Ground-state bootstrap of a circuit of five Josephson junctions on three islands

Superconducting islands 1, 2 and 3 and the ground, 0, are joined by the junctions 1–0, 1–2 (area 0.5, flux phase π), 1–3, 2–0 and 2–3 (area 0.5, two pairs at a time). A junction of the default area, 1, has capacitance C and Josephson energy 4, in units of e²/2C. A further capacitance 0.5C joins each of 1–0, 2–0 and 3–0. H = 4nᵀc⁻¹n + V, where c is the capacitance matrix in units of C, nⱼ = −i ∂/∂φⱼ counts Cooper pairs, with no cut-off, and
  V = −4 cos φ₁ − 4 cos φ₂ − 4 cos(φ₁ − φ₃) + 2 cos(φ₁ − φ₂) − 2 cos(2φ₂ − 2φ₃).
Bound the ground energy E₀ on both sides.

Bounds, including derived ones, are rounded outwards (lower ones down, upper ones up). Gaps and growth factors come from the printed numbers.

Here c = [3, −0.5, −1; −0.5, 2.5, −0.5; −1, −0.5, 2], so the charging energy is (76n₁² + 48n₁n₂ + 88n₁n₃ + 80n₂² + 64n₂n₃ + 116n₃²)/43. The ground state is invariant under (φ₁, φ₂, φ₃) → (−φ₁, −φ₂, −φ₃). For an angle θ, write i[H, θ] = 2κm with [θ, m] = i, and V′ = i[m, V]. The stationarity of m sin tθ is the recursion 2κt⟨m cos tθ m⟩ = ⟨V′ sin tθ⟩ − ½κt³⟨cos tθ⟩. For instance, at t = 1:
  θ = φ₁: κ = 76/43, m = (19n₁ + 6n₂ + 11n₃)/19, V′ = (76 sin φ₁ + 24 sin φ₂ + 32 sin(φ₁ − φ₃) − 26 sin(φ₁ − φ₂) − 20 sin(2φ₂ − 2φ₃))/19
    ⟨m cos θ m⟩ = (1634 − 722⟨cos φ₁⟩ − 559⟨cos φ₂⟩ + 688⟨cos φ₃⟩ − 1634⟨cos 2φ₁⟩ − 516⟨cos(φ₁ + φ₂)⟩ + 516⟨cos(φ₁ − φ₂)⟩ − 688⟨cos(2φ₁ − φ₃)⟩ + 559⟨cos(2φ₁ − φ₂)⟩ + 430⟨cos(φ₁ + 2φ₂ − 2φ₃)⟩ − 430⟨cos(φ₁ − 2φ₂ + 2φ₃)⟩)/2888
  θ = φ₁ − φ₃: κ = 104/43, m = (4n₁ − n₂ − 9n₃)/13, V′ = (16 sin φ₁ − 4 sin φ₂ + 52 sin(φ₁ − φ₃) − 10 sin(φ₁ − φ₂) + 32 sin(2φ₂ − 2φ₃))/13
    ⟨m cos θ m⟩ = (1118 + 344⟨cos φ₃⟩ − 676⟨cos(φ₁ − φ₃)⟩ − 215⟨cos(φ₂ − φ₃)⟩ − 344⟨cos(2φ₁ − φ₃)⟩ + 86⟨cos(φ₁ + φ₂ − φ₃)⟩ − 86⟨cos(φ₁ − φ₂ − φ₃)⟩ − 1118⟨cos(2φ₁ − 2φ₃)⟩ + 215⟨cos(2φ₁ − φ₂ − φ₃)⟩ + 688⟨cos(φ₁ − 2φ₂ + φ₃)⟩ − 688⟨cos(φ₁ + 2φ₂ − 3φ₃)⟩)/2704

For a real periodic F, H is the local energy ε = (H exp F)/exp F plus a positive form in the operators ∂ⱼ − ∂ⱼF. Take
  F = 0.8 cos φ₁ + 0.8 cos φ₂ + 0.6 cos(φ₁ − φ₃) − 0.1 cos(φ₁ − φ₂) + 0.1 cos(2φ₂ − 2φ₃)
  ∂₁F = −0.8 sin φ₁ − 0.6 sin(φ₁ − φ₃) + 0.1 sin(φ₁ − φ₂)
  ∂₂F = −0.8 sin φ₂ − 0.1 sin(φ₁ − φ₂) − 0.2 sin(2φ₂ − 2φ₃)
  ∂₃F = 0.6 sin(φ₁ − φ₃) + 0.2 sin(2φ₂ − 2φ₃)
  ε = (−3591 − 5336 cos φ₁ − 5192 cos φ₂ − 768 cos φ₃ + 1216 cos 2φ₁ + 768 cos(φ₁ + φ₂) − 5480 cos(φ₁ − φ₃) + 2992 cos(φ₁ − φ₂) + 1280 cos 2φ₂ + 120 cos(φ₂ − φ₃) + 768 cos(2φ₁ − φ₃) − 208 cos(2φ₁ − φ₂) − 192 cos(φ₁ + φ₂ − φ₃) + 192 cos(φ₁ − φ₂ − φ₃) − 224 cos(φ₁ − 2φ₂) − 384 cos(φ₂ − 2φ₃) + 936 cos(2φ₁ − 2φ₃) − 120 cos(2φ₁ − φ₂ − φ₃) + 27 cos(2φ₁ − 2φ₂) + 68 cos(φ₁ + φ₂ − 2φ₃) − 384 cos(φ₁ − 2φ₂ + φ₃) − 1660 cos(2φ₂ − 2φ₃) − 160 cos(φ₁ + 2φ₂ − 2φ₃) + 160 cos(φ₁ − 2φ₂ + 2φ₃) + 384 cos(3φ₂ − 2φ₃) + 384 cos(φ₁ + 2φ₂ − 3φ₃) − 68 cos(φ₁ − 3φ₂ + 2φ₃) + 132 cos(4φ₂ − 4φ₃))/2150
A sum of squares proves ε ≥ −7.1, so E₀ ≥ −7.1.

At level L, an operator O combines products of up to L of V's exponentials, and of up to L − 1 with one nⱼ. Every state has ⟨O†O⟩ ≥ 0, and the ground state is stationary and has ⟨O†[H, O]⟩ ≥ 0 too. The least and greatest ⟨H⟩ that they allow bound E₀, by exactly checked semidefinite duals. The gap is from the lower bound to the best trial energy, relative to the energy gained from V, −E₀ ≈ 5.65.

L | operators | lower, from ⟨O†O⟩ alone | lower | upper | gap | seconds
1 | 14 | −6.73 | −6.29 | none | 0.11 | 0.1
2 | 88 | −5.710 | −5.671 | −2.68 | 0.0037 | 39

Trial states give E₀ ≤ −4.72 (a product state) and E₀ ≤ −5.650 (all |nⱼ| ≤ 9). With constraints left out at level 2:

restriction | lower | distance from the best trial energy grows by
⟨O†[H, O]⟩ ≥ 0 only at level 1, stationarity kept | −5.705 | ×2.6
no new operator uses 2φ₂ − 2φ₃ | −5.713 | ×3.0
no new operator uses φ₂ | −5.713 | ×3.0

The constraints bound other means too. The last two columns are uncertified.

mean of | certified at level 2, with ⟨H⟩ ≤ the trial energy | an optimum of ⟨O†O⟩ ≥ 0 at level 1 | product state
cos φ₁ | [0.687, 0.743] | 0.72 | 0.79
cos(φ₁ − φ₂) | [0.453, 0.541] | 0.40 | 0.57
cos(φ₁ − φ₃) | [0.709, 0.737] | 0.73 | 0.54
cos φ₂ | [0.666, 0.731] | 0.71 | 0.71

The mean of 2 cos(φ₁ − φ₂) is provably positive, so that term is frustrated. O = −sin φ₁ + 0.9 sin φ₂ + 0.3 sin(φ₁ − φ₃) − 0.2 sin(φ₁ − φ₂) − 0.1 sin(2φ₂ − 2φ₃) has zero mean, ⟨O[H, O]⟩ ≤ 1.849 and ⟨O²⟩ ≥ 0.744, so E₁ − E₀ ≤ 2.486 (diagonalization gives 1.819). The harmonic approximation min V + ½Σω, with min V ≈ −12 and ω ≈ 3.42, 4.26, 7.59, gives −4.365, which is provably too high.